Building the Kantorovich potential of three electrons on 10 sites of a kagome lattice

A finite lattice model has three electrons, at most one per site. Along two unit vectors at 60°, the sites are A (3,0), B (2,1), C (1,2), D (2,2), E (4,2), F (0,3), G (2,3), H (0,4), J (1,4), K (3,4):

     A
    B
   C D   E
  F   G
   H J   K

The gate-screened pair energy 200(1/r − 1/√(r² + 4)) is rounded to w = 111, 40, 29, 15, 11, 8, 7, 5 at squared distances r² = 1, 3, 4, 7, 9, 12, 13, 16. The mean occupations are ρ = A 0.3, B 0.2, C 0.3, D 0.4, E 0.2, F 0.3, G 0.4, H 0.1, J 0.4, K 0.4. A plan is a mixture of configurations (lists of occupied sites) with these means, and V is the least mean repulsion of any plan. No quantum state with these occupations has less.

The pair energies are
    B   C   D  E   F   G   H   J  K
A 111  29  40 15  11  15   7   8  5
B     111 111 15  29  29  15  15  7
C         111 11 111  40  40  29  8
D             29  40 111  29  40 15
E                  7  40   8  15 40
F                     29 111  40  7
G                         40 111 40
H                            111 11
J                                29

Given any potential u on the sites, call a configuration's repulsion minus its sum of u its net energy. If c is the lowest of the 120 net energies, averaging gives V ≥ c + Σ u_i ρ_i. Start from the Fermi–Amaldi potential, 2/3 of Σ_{j≠i} w_ij ρ_j, rounded: u = A 43, B 96, C 97, D 103, E 42, F 68, G 99, H 86, J 75, K 33. The lowest is BGH, with c = 84 − 96 − 99 − 86 = −197, so V ≥ −197 + 222.6 = 25.6.

If every lowest configuration has at most k electrons in a set S, but ρ(S) > k, raising u on S by δ gains δ(ρ(S) − k), until a fuller configuration ties. Each step scans many sets for an S with a large gain. It lists the configurations that are lowest, then one that ties with them soonest and its present net energy.
1. S = ACDEFGJK has ρ = 2.7 but gets 1 from BGH. CEJ has 3 there, at 55 − 97 − 42 − 75 = −159, so δ = 38/2 = 19. Now u = (62, 96, 116, 122, 61, 87, 118, 86, 94, 52), c = −216, V ≥ 57.9.
2. S = ABDJK has ρ = 1.7 but gets 1 from BGH, CEJ. ACJ has 2 there, at 66 − 62 − 116 − 94 = −206, so δ = 10. Now u = (72, 106, 116, 132, 61, 87, 118, 86, 104, 62), c = −226, V ≥ 64.9.
3. S = ADEFGJK has ρ = 2.4 but gets at most 2 from ACJ, BEJ, BGH, CEJ. AFG has 3 there, at 55 − 72 − 87 − 118 = −222, so δ = 4. Now u = (76, 106, 116, 136, 65, 91, 122, 86, 108, 66), c = −234, V ≥ 66.5.
4. S = GJK has ρ = 1.2 but gets 1 from ACJ, AFG, BEJ, CEJ. BJK has 2 there, at 51 − 106 − 108 − 66 = −229, so δ = 5. Now u = (76, 106, 116, 136, 65, 91, 127, 86, 113, 71), c = −239, V ≥ 67.5.
5. S = ABCDEGK has ρ = 2.2 but gets 2 from ACJ, AFG, BEJ, BJK, CEJ. ACG has 3 there, at 84 − 76 − 116 − 127 = −235, so δ = 4. Now u = (80, 110, 120, 140, 69, 91, 131, 86, 113, 75), c = −247, V ≥ 68.3.
6. S = CDFGJK has ρ = 2.2 but gets at most 2 from ACG, ACJ, AFG, BEJ, BJK, CEJ. DFK has 3 there, at 62 − 140 − 91 − 75 = −244, so δ = 3. Now u = (80, 110, 123, 143, 69, 94, 134, 86, 116, 78), c = −253, V ≥ 68.9.
7. S = BDEG has ρ = 1.2 but gets at most 1 from ACG, ACJ, AFG, BJK, CEJ, DFK, DJK. BFG has 2 there, at 87 − 110 − 94 − 134 = −251, so δ = 2. Now u = (80, 112, 123, 145, 71, 94, 136, 86, 116, 78), c = −255, V ≥ 69.3.
8. S = ABDEH has ρ = 1.2 but gets 1 from ACG, AFG, BFG, BJK, CEJ, DFK, DJK. BEJ has 2 there, at 45 − 112 − 71 − 116 = −254, so δ = 1. Now u = (81, 113, 123, 146, 72, 94, 136, 87, 116, 78), c = −256, V ≥ 69.5.

The lowest configurations can now be mixed into ρ, and such a plan attains the bound:
probability | configuration | repulsion | sum of u
0.2 | ACG | 29 + 15 + 40 = 84 | 340
0.2 | DJK | 40 + 15 + 29 = 84 | 340
0.1 | AFG | 11 + 15 + 29 = 55 | 311
0.1 | BEJ | 15 + 15 + 15 = 45 | 301
0.1 | BFG | 29 + 29 + 29 = 87 | 343
0.1 | CEJ | 11 + 29 + 15 = 55 | 311
0.1 | DFK | 40 + 15 + 7 = 62 | 318
0.1 | DHK | 29 + 15 + 11 = 55 | 311
Hence V = 0.2·84 + 0.2·84 + 0.1·55 + 0.1·45 + 0.1·87 + 0.1·55 + 0.1·62 + 0.1·55 = 69.5, which is 97.45 below the mean field, Σ_{i<j} w_ij ρ_i ρ_j = 166.95. Relative to that 97.45, the gap was 45% initially, 4.7% after step 2, 2.1% after step 4, 0.62% after step 6 and 0.21% after step 7.

Other starting points would have given:
trial potential | u, rounded | lowest | V ≥ | gap
zero | 0, 0, 0, 0, 0, 0, 0, 0, 0, 0 | AFK, AHK | 23 | 48%
the Hartree potential Σ_{j≠i} w_ij ρ_j | 65, 145, 146, 155, 63, 101, 148, 128, 112, 50 | BGH | −3 | 74%
the potential of ρ less the one unit of charge nearest the site (its own first) | 24, 56, 68, 88, 31, 45, 81, 43, 53, 26 | DHK | 60 | 9.7%